A two-dimensional donor in a disc with a harmonic potential and a Robin wall: local-energy bounds

In effective atomic units, H = −½∇² − 2/r + 2r² acts in the 2D continuum region r < 1, with ∂ψ/∂r = −2ψ at r = 1. States go as e^(imφ). Bound E, the lowest level with m = 0, from both sides. Levels are counted within that sector.

Bounds are rounded outwards (lower ones down, upper ones up). Gaps come from the printed numbers.

Put r = x and write the radial function as f(x). On 0 < x < 1,
  Hf = [−x f″ − f′ − (4 − 4x³)f]/(2x).
The boundary condition is f′(1) = −2f(1). If f > 0 inside, E lies between the extremes of the local energy e = Hf/f (Barta). For e to stay finite, f needs f′(0) = −4f(0) (the cusp).

For f = a₀ + a₁x + a₂x² that means 4a₀ + a₁ = 0 and 2a₀ + 3a₁ + 4a₂ = 0, so f = 2 − 8x + 5x². It has a zero between 0 and 1/2, since f(1/2) = −3/4, and gives no bound.

Degree 7 allows:
  f = 47 − 188x + 367x² − 458x³ + 393x⁴ − 226x⁵ + 78x⁶ − 12x⁷,
  f′ = −188 + 734x − 1374x² + 1572x³ − 1130x⁴ + 468x⁵ − 84x⁶,
  f″ = 734 − 2748x + 4716x² − 4520x³ + 2340x⁴ − 504x⁵,
  2x·Hf = −716x + 2654x² − 4268x³ + 3326x⁴ − 436x⁵ − 1556x⁶ + 1620x⁷ − 904x⁸ + 312x⁹ − 48x¹⁰,
  e = (−358 + 1327x − 2134x² + 1663x³ − 218x⁴ − 778x⁵ + 810x⁶ − 452x⁷ + 156x⁸ − 24x⁹)/(47 − 188x + 367x² − 458x³ + 393x⁴ − 226x⁵ + 78x⁶ − 12x⁷).
Expand both polynomials in x^j(1 − x)^(9 − j):
j | numerator | denominator | ratio
0 | −358 | 47 | −7.617
1 | −1895 | 235 | −8.064
2 | −4406 | 555 | −7.939
3 | −6191 | 795 | −7.787
4 | −5850 | 746 | −7.842
5 | −3831 | 476 | −8.048
6 | −1672 | 209 | −8.000
7 | −471 | 61 | −7.721
8 | −86 | 11 | −7.818
9 | −8 | 1 | −8.000
The denominators are positive, so f has no other zero and e is a weighted mean of the ratios. Rows 1 and 0 prove −8.064 ≤ E ≤ −7.617.

The next level in the sector is Δ ≈ 10.7 higher. Polynomials fitted to flatten e about a numerical solution's energy, checked exactly, give:
degree | lower | upper | gap/Δ | seconds
4 | −11.9 | −3.4 | 0.79 | 0.009
6 | −7.99 | −7.63 | 0.034 | 0.01
8 | −7.8516 | −7.8425 | 8.5e-4 | 0.01
10 | −7.84742 | −7.84723 | 1.8e-5 | 0.02
13 | −7.84733003 | −7.84732972 | 2.9e-8 | 0.02

At E ≈ −7.847 the eigenfunction's series begins 1 − 4x + 7.92x² − 10.5x³ + 10.6x⁴ − 8.93x⁵, and f/47 begins 1 − 4x + 7.81x² − 9.74x³ + 8.36x⁴ − 4.81x⁵. The printed f of degree 7 has ⟨r⟩ ≈ 0.2434, against 0.2444 for the eigenfunction (both uncertified). Its bounds are 0.042 Δ apart, while its mean energy is only 1.3e-5 Δ above E (from unrounded values).

Local-energy bounds on the lowest level at four values of m:
m | lower | upper
0 | −7.848 | −7.847
1 | 1.313 | 1.314
2 | 5.687 | 5.688
3 | 10.746 | 10.747
So E lies below every level of m = 1, 2 and 3.